Building the Kantorovich potential of four electrons on 6 sites of a face-centred cubic lattice

A finite lattice model has four electrons, at most two per site. With coordinates in units of 1/√2, the sites are A (1,2,0), B (0,3,0), C (2,0,1), D (2,2,1), E (1,3,1), F (1,2,2). The Coulomb pair energy 100/r is rounded to w = 100, 71, 58, 45, 38 at squared distances r² = 1, 2, 3, 5, 7. A pair on one site has w = 150. The mean occupations are ρ = A 0.9, B 0.9, C 0.7, D 0.6, E 0.7, F 0.2. A plan is a mixture of configurations (lists of occupied sites) with these means, and V is the least mean repulsion of any plan. No quantum state with these occupations has less.

The pair energies are
    A   B   C   D   E   F
A 150 100  58 100 100  71
B     150  38  58 100  58
C         150  71  45  58
D             150 100 100
E                 150 100
F                     150

Given any potential u on the sites, call a configuration's repulsion minus its sum of u its net energy. If c is the lowest of the 90 net energies, averaging gives V ≥ c + Σ u_i ρ_i. Start from u = 0. The lowest configurations are ABCF, BCDF, so V ≥ c = 100 + 58 + 71 + 38 + 58 + 58 = 383.

If every lowest configuration has at most k electrons in a set S, but ρ(S) > k, raising u on S by δ gains δ(ρ(S) − k), until a fuller configuration ties. Each step scans many sets for an S with a large gain. It lists the configurations that are lowest, then one that ties with them soonest and its present net energy.
1. S = ADE has ρ = 2.2 but gets 1 from ABCF, BCDF. BCDE has 2 there, at 412, so δ = 29. Now u = (29, 0, 0, 29, 29, 0), c = 354, V ≥ 417.8.
2. S = ABDEF has ρ = 3.3 but gets 3 from ABCF, BCDE, BCDF. ABDF has 4 there, at 487 − 29 − 29 = 429, so δ = 75. Now u = (104, 75, 0, 104, 104, 75), c = 129, V ≥ 440.3.
3. S = ABE has ρ = 2.5 but gets at most 2 from ABCF, ABDF, BCDE, BCDF. ABCE has 3 there, at 441 − 104 − 75 − 104 = 158, so δ = 29. Now u = (133, 104, 0, 104, 133, 75), c = 71, V ≥ 454.8.
4. S = ACD has ρ = 2.2 but gets 2 from ABCE, ABCF, ABDF, BCDE. ABCD has 3 there, at 425 − 133 − 104 − 104 = 84, so δ = 13. Now u = (146, 104, 13, 117, 133, 75), c = 45, V ≥ 457.4.
5. S = ADE has ρ = 2.2 but gets at most 2 from ABCD, ABCE, ABCF, ABDF, BCDE. ABDE has 3 there, at 558 − 146 − 104 − 117 − 133 = 58, so δ = 13. Now u = (159, 104, 13, 130, 146, 75), c = 19, V ≥ 460.
6. S = ACDEF has ρ = 3.1 but gets 3 from ABCD, ABCE, ABDE, ABDF, BCDE. ACDE has 4 there, at 474 − 159 − 13 − 130 − 146 = 26, so δ = 7. Now u = (166, 104, 20, 137, 153, 82), c = −2, V ≥ 460.7.

The lowest configurations can now be mixed into ρ, and such a plan attains the bound:
probability | configuration | repulsion | sum of u
0.4 | ABCE | 100 + 58 + 100 + 38 + 100 + 45 = 441 | 443
0.2 | ABDF | 100 + 100 + 71 + 58 + 58 + 100 = 487 | 489
0.1 | ABCD | 100 + 58 + 100 + 38 + 58 + 71 = 425 | 427
0.1 | ABDE | 100 + 100 + 100 + 58 + 100 + 100 = 558 | 560
0.1 | ACDE | 58 + 100 + 100 + 71 + 45 + 100 = 474 | 476
0.1 | BCDE | 38 + 58 + 100 + 71 + 45 + 100 = 412 | 414
Hence V = 0.4·441 + 0.2·487 + 0.1·425 + 0.1·558 + 0.1·474 + 0.1·412 = 460.7, which is 268.31 below the mean field, ½Σ_ij w_ij ρ_i ρ_j = 729.01. Relative to that 268.31, the gap was 29% initially, 16% after step 1, 2.2% after step 3 and 0.26% after step 5.